Completing the square for a Morse-like well

(a) A particle on the line has H = −d²/dx² + V with V = (1/4)e^(−4x) + 4e^(−2x) − 10e^(−x) (ħ²/2m = 1). E₀ is its lowest energy. Bound E₀ from below by factorizing H, and from above by a trial state.
(b) As in (a), with V = (1/2)e^(−4x) + 4e^(−2x) − 10e^(−x).
(c) As in (a), with V = e^(−4x) + 4e^(−2x) − 10e^(−x).

Bounds are rounded outwards (lower ones down, upper ones up). Gaps, and the percentages by which bounds miss, come from the rounded numbers as printed.

(a) Put y = e^(−x) > 0, so that y′ = −y and V = y⁴/4 + 4y² − 10y.

For real W(x), integrating ‖ψ′ + Wψ‖² by parts gives H = A†A + U, with A = d/dx + W and U = V + W′ − W². As A†A ≥ 0, E₀ ≥ inf U, and a number lies under U if the difference can be written with no negative term.

With W = ay², U = (1/4 − a²)y⁴ + (4 − 2a)y² − 10y, and inf U is largest near a = −0.500. For W = −y²/2,
  W′ = y² and W² = y⁴/4
  U = 5y² − 10y
  U + 5 = 5y² − 10y + 5 = 5(y − 1)² ≥ 0
so E₀ ≥ −5.

With W = by + a, U = y⁴/4 + (4 − b²)y² − (2ab + b + 10)y − a², and inf U is largest near a = 1.91 and b = −2.21. For W = 19/10 − 11y/5,
  W′ = 11y/5 and W² = 121y²/25 − 209y/25 + 361/100
  U = y⁴/4 − 21y²/25 + 14y/25 − 361/100
  U + 11/3 = y⁴/4 − 21y²/25 + 14y/25 + 17/300 = y(y − 11/10)²(y/4 + 11/20) + (27/400)(y − 4/5)² + y/400 + 101/7500 ≥ 0
so E₀ ≥ −11/3 > −3.667.

Upper bound. The mean energy of any trial state is at least E₀. Take ψ = φ = y² e^(−12y/5), so that ψ′/φ = 12y/5 − 2. Averaging over the normalized φ², ⟨yⁿ⁺¹⟩/⟨yⁿ⟩ = 5(n + 4)/24, so ⟨y⟩ = 5/6, ⟨y²⟩ = 125/144 and ⟨y⁴⟩ = 21875/13824. Then
  kinetic = ⟨144y²/25 − 48y/5 + 4⟩ = 5 − 8 + 4 = 1
  potential = ⟨y⁴/4 + 4y² − 10y⟩ = 21875/55296 + 125/36 − 25/3 = −246925/55296
and E₀ ≤ 1 − 246925/55296 < −3.465.

So −3.667 ≤ E₀ ≤ −3.465, a gap of 8.7% of the zero-point energy (2.32). Numerically (uncertified) E₀ ≈ −3.4715. On the same scale the lower bounds −5.000 and −3.667 miss it by 66% and 8.4%, and the upper by 0.28%. In the numerical state, and for the last W, ⟨A†A⟩ makes up 11% of E₀ + 11/3 and ⟨U + 11/3⟩ the other 89%.

(b) Put y = e^(−x) > 0, so that y′ = −y and V = y⁴/2 + 4y² − 10y.

With W = ay², U = (1/2 − a²)y⁴ + (4 − 2a)y² − 10y, and inf U is largest near a = −0.707. For W = −y²/2,
  W′ = y² and W² = y⁴/4
  U = y⁴/4 + 5y² − 10y
  U + 5 = y⁴/4 + 5y² − 10y + 5 = 5(y − 1)² + y⁴/4 ≥ 0
so E₀ ≥ −5.

With W = by + a, U = y⁴/2 + (4 − b²)y² − (2ab + b + 10)y − a², and inf U is largest near a = 1.85 and b = −2.35. For W = 11/6 − 7y/3,
  W′ = 7y/3 and W² = 49y²/9 − 77y/9 + 121/36
  U = y⁴/2 − 13y²/9 + 8y/9 − 121/36
  U + 41/12 = y⁴/2 − 13y²/9 + 8y/9 + 1/18 = (y − 1)²(y²/2 + y + 1/18) ≥ 0
so E₀ ≥ −41/12 > −3.417.

Upper bound. Take ψ = φ = y² e^(−8y/3), so that ψ′/φ = 8y/3 − 2. Averaging over the normalized φ², ⟨yⁿ⁺¹⟩/⟨yⁿ⟩ = 3(n + 4)/16, so ⟨y⟩ = 3/4, ⟨y²⟩ = 45/64 and ⟨y⁴⟩ = 8505/8192. Then
  kinetic = ⟨64y²/9 − 32y/3 + 4⟩ = 5 − 8 + 4 = 1
  potential = ⟨y⁴/2 + 4y² − 10y⟩ = 8505/16384 + 45/16 − 15/2 = −68295/16384
and E₀ ≤ 1 − 68295/16384 < −3.168.

So −3.417 ≤ E₀ ≤ −3.168, a gap of 11% of the zero-point energy (2.32). Numerically (uncertified) E₀ ≈ −3.1773. On the same scale the lower bounds −5.000 and −3.417 miss it by 79% and 10%, and the upper by 0.40%. In the numerical state, and for the last W, ⟨A†A⟩ makes up 15% of E₀ + 41/12 and ⟨U + 41/12⟩ the other 85%.

(c) Put y = e^(−x) > 0, so that y′ = −y and V = y⁴ + 4y² − 10y.

With W = ay², U = (1 − a²)y⁴ + (4 − 2a)y² − 10y, and inf U is largest near a = −1.00. For W = −y²,
  W′ = 2y² and W² = y⁴
  U = 6y² − 10y
  U + 25/6 = 6y² − 10y + 25/6 = 6(y − 5/6)² ≥ 0
so E₀ ≥ −25/6 > −4.167.

With W = by + a, U = y⁴ + (4 − b²)y² − (2ab + b + 10)y − a², and inf U is largest near a = 1.76 and b = −2.53. For W = 7/4 − 5y/2,
  W′ = 5y/2 and W² = 25y²/4 − 35y/4 + 49/16
  U = y⁴ − 9y²/4 + 5y/4 − 49/16
  U + 25/8 = y⁴ − 9y²/4 + 5y/4 + 1/16 = y(y − 7/8)²(y + 7/4) + (3/64)(y − 1)² + y/256 + 1/64 ≥ 0
so E₀ ≥ −25/8 = −3.125.

Upper bound. Take ψ = φ = y^(15/8) e^(−3y), so that ψ′/φ = 3y − 15/8. Averaging over the normalized φ², ⟨yⁿ⁺¹⟩/⟨yⁿ⟩ = (4n + 15)/24, so ⟨y⟩ = 5/8, ⟨y²⟩ = 95/192 and ⟨y⁴⟩ = 2185/4096. Then
  kinetic = ⟨9y² − 45y/4 + 225/64⟩ = 285/64 − 225/32 + 225/64 = 15/16
  potential = ⟨y⁴ + 4y² − 10y⟩ = 2185/4096 + 95/48 − 25/4 = −45925/12288
and E₀ ≤ 15/16 − 45925/12288 < −2.799.

So −3.125 ≤ E₀ ≤ −2.799, a gap of 14% of the zero-point energy (2.29). Numerically (uncertified) E₀ ≈ −2.8128. On the same scale the lower bounds −4.167 and −3.125 miss it by 59% and 14%, and the upper by 0.60%. In the numerical state, and for the last W, ⟨A†A⟩ makes up 17% of E₀ + 25/8 and ⟨U + 25/8⟩ the other 83%.